3 particles with the Coulomb repulsion 1/r in a periodic 3D cell

3 identical classical particles lie in a periodic cell of volume 3, which is a cube. They and their images interact by v(r) = 1/r, in a uniform neutralizing background. Enclose e₀, the least value of the energy per particle e.

Bounds, including those on the frustration, are rounded outwards (lower ones down, upper ones up). Gaps come from the printed bounds.

The edges are 1.442, 1.442, 1.442, and the wave exp(2πik·x) with indices (n₁ n₂ n₃) has k² = q/2.08, where q = n₁² + n₂² + n₃². Take Ewald's split v = s + w with s = erfc(√π r)/r, and let a hat denote the Fourier transform. Then e = b + ½ Σ s(r) + ½ Σ m ŵ(k). The first sum is over a particle's partners and images, averaged over particles, and the second over k ≠ 0, with m = |Σ exp(2πik·x)|²/9. The constant is b = [−ŝ(0) − w(0)]/2 = −1.5. Both sums are nonnegative, and a particle's own images give 0.000625, so e₀ ≥ −1.500.

A Bravais lattice fits if its reciprocal basis has integer indices with determinant ±3. The best found are:
basis | q | first three r (partners) | ½ Σ s | ½ Σ m ŵ | e, at most
(1 0 1) (0 1 1) (1 1 −1) | 2, 2, 3 | 0.833 (2), 1.178 (6), 1.442 (12) | 0.054 | 0.051 | −1.395
(1 0 0) (0 1 1) (0 1 −2) | 1, 2, 5 | 0.68 (2), 1.075 (4), 1.36 (2) | 0.144 | 0.168 | −1.188
(1 0 0) (0 1 0) (0 0 3) | 1, 1, 9 | 0.481 (2), 0.962 (2), 1.442 (6) | 0.49224 | 0.32580 | −0.681
None of 303 numerical descents beats the first.

Following Delsarte and Yudin, move a function g(x) = Σ g_k cos(2πk·x)/3 from the first sum to the second. Both stay nonnegative if g lies below s summed over images and g_k ≥ −ŵ(k), and the bound rises by [g₀ − g(0)]/2. Linear programs find g, and Taylor bounds on boxes prove the inequality. Gaps are relative to the 0.105 between b and the upper bound. Unused waves have g_k = 0, so their ½ Σ m ŵ is dropped, which is listed for the best trial on the same scale. The relaxed (dual) optimum can give an unused wave an impossible m ≤ −0.002, and the first with k² < 5.5 is named.
q up to | waves | lower bound | gap | dropped | violated | seconds
1 | 6 | −1.467 | 69% | 49% | m(3 0 0) = −0.27 | 0.2
2 | 18 | −1.435 | 38% | 2.7% | m(3 0 0) = −0.27 | 0.09
5 | 56 | −1.427 | 30% | under 0.1% | m(3 0 0) = −0.33 | 0.2
6 | 80 | −1.427 | 30% | under 0.1% | m(3 0 0) = −0.33 | 0.1
10 | 146 | −1.427 | 30% | under 0.1% | – | 0.3
So −1.427 ≤ e₀ ≤ −1.395.

Some waves of the best certificate, with m averaged over those related by symmetry (uncertified; 0 means zero within the solvers' tolerance):
indices | number | q | k | ŵ | ŵ + g_k | m, relaxed | m, trial
(1 0 0) | 6 | 1 | 0.693 | 0.146 | 0.115 | 0 | 0
(1 1 0) | 12 | 2 | 0.981 | 0.0161 | 0 | 0.33 | 0.50
(1 1 1) | 8 | 3 | 1.201 | 0.00238 | 0 | 0.67 | 0.25
(2 0 0) | 6 | 4 | 1.387 | 0.000394 | 0 | 0.78 | 0
(2 1 0) | 24 | 5 | 1.550 | 6.96×10⁻⁵ | 0 | 0.22 | 0.50
(2 1 1) | 24 | 6 | 1.698 | 1.28×10⁻⁵ | 0 | 0.11 | 0.25
(2 2 0) | 12 | 8 | 1.961 | 4.68×10⁻⁷ | 0 | 0.56 | 0.50
(2 2 1) | 24 | 9 | 2.080 | 9.19×10⁻⁸ | 0 | 0.44 | 0.25
(3 0 0) | 6 | 9 | 2.080 | 9.19×10⁻⁸ | 0.00061 | 0 | 1
Over all waves, and from unrounded values, the trial's ½ Σ (ŵ + g_k) m is 6% of the gap, with 6% from (3 0 0), and its pairs' s − g is the rest.

The infinite bcc crystal has e = −1.4442. This cell provably frustrates it, by between 0.017 and 0.050 per particle.